N–D stretches of 3-aminothiophene, deuterated, with 3 quanta

In 3-aminothiophene (SMILES Nc1ccsc1), take 2 N–D bonds that share their N atom (with D in place of H), namely those of the ND₂ group, and no other motion. With Δrᵢ a bond's extension and Morse parameters a = (2.14, 2.15) Å⁻¹, let xᵢ = aᵢΔrᵢ ∈ ℝ, pᵢ = −i∂/∂xᵢ and yᵢ = 1 − exp(−xᵢ). Masses, angles and B3LYP/def2-SVP force constants, rounded, give in cm⁻¹

H = 43.8p₁² + 44.3p₂² − 3.95p₁p₂ + 39900y₁² + 39400y₂² − 210y₁y₂.

With eigenvalues E₀ ≤ E₁ ≤ … counted by multiplicity, enclose the cluster E₆ to E₉, in which the bonds share 3 quanta. All claims are about this model, not about experiment.

Bounds, including derived ones and the highest Ritz value, are rounded outwards (lower ones down, upper ones up), and the fraction paid for each cross term is rounded up. Percentages come from the printed numbers.

Uncoupled, the Morse levels are 2643.952(v + ½) − 43.8(v + ½)² for bond 1 and 2642.287(v + ½) − 44.3(v + ½)² for bond 2. In products of those states the cluster's diagonal energies are 10026.9 for |30⟩; 10199.0 for |21⟩; 10195.3 for |12⟩; 10015.9 for |03⟩. Moving one quantum gives elements such as ⟨30|H|21⟩ = −97.8 and ⟨21|H|12⟩ = −113.1; for harmonic bonds 1 and 2 with a single quantum it would be −1.975·30.00 − 105/30.00 = −62.8, where 30.00 is the geometric mean of √(39900/43.8) and √(39400/44.3). The eigenvalues of this block are the usual local-mode estimate, and are not bounds.

To count levels, pay for each cross term out of its two squares (2|ab| ≤ a² + b²). That leaves 0.955 of the pᵢ² terms and 0.997 of the yᵢ² terms, so H is at least a sum of Morse oscillators with levels 2579.899(v + ½) − 41.829(v + ½)² for bond 1 and 2578.275(v + ½) − 42.3065(v + ½)² for bond 2. It gives E₆ ≥ 9785.2, which is 159 too low. But it has just 10 states with at most 3 quanta, and the lowest of the others, |04⟩, proves E₁₀ ≥ 12025.

That is 1686 above the highest Ritz value in those 10 products, 10339.45, so Temple's inequality, with that Ritz vector's variance, gives E₉ ≥ 10330.44. For the other levels it would divide by spacings inside the cluster. Lehmann's method needs only the outer gap: if (H − λ)(H − 12025) is negative on a j-dimensional space, then E_(10−j) > λ. The table gives the distance between Lehmann's and Ritz's bounds before rounding (but with their floating-point margins), for three levels and for the widest in the cluster, which is also given relative to the cluster's spread of 392.

quanta in the basis | functions | E₀ | E₆ | E₉ | widest | widest/spread | time
≤ 3 | 10 | 0.0011 | 6.4 | 9.0 | 9.0 | 2.3% | 20 ms
≤ 5 | 21 | 7.3×10⁻⁶ | 1.2 | 0.34 | 1.2 | 0.31% | 20 ms
≤ 7 | 36 | 2.2×10⁻⁷ | 0.0098 | 0.0067 | 0.0098 | 0.0025% | 30 ms
≤ 9 | 55 | 1.5×10⁻⁷ | 0.00017 | 0.00015 | 0.00022 | 5.6×10⁻⁵% | 40 ms

The best enclosures are 2620.46044 ≤ E₀ ≤ 2620.46045 and the following. The last column is the Ritz state's weight on products with all quanta in one bond, uncertified.

level | enclosure | block's eigenvalue | which is | weight
E₆ | [9944.13646, 9944.13664] | 9946.36 | too high | 0.65
E₇ | [9991.41723, 9991.41747] | 9993.79 | too high | 0.91
E₈ | [10156.0296, 10156.0300] | 10158.68 | too high | 0.35
E₉ | [10336.1362, 10336.1364] | 10338.42 | too high | 0.08

The same calculation encloses the lower clusters. The lowest 2 levels of a cluster span [119.34, 119.35] with 1 quantum, [83.638, 83.639] with 2 and [47.280, 47.282] with 3. So for these N–D bonds the span provably shrinks from 1 to 3 quanta.

Gaps and ratios use the printed bounds unless stated. Intermediate decimals and uncertified values are each rounded from full precision.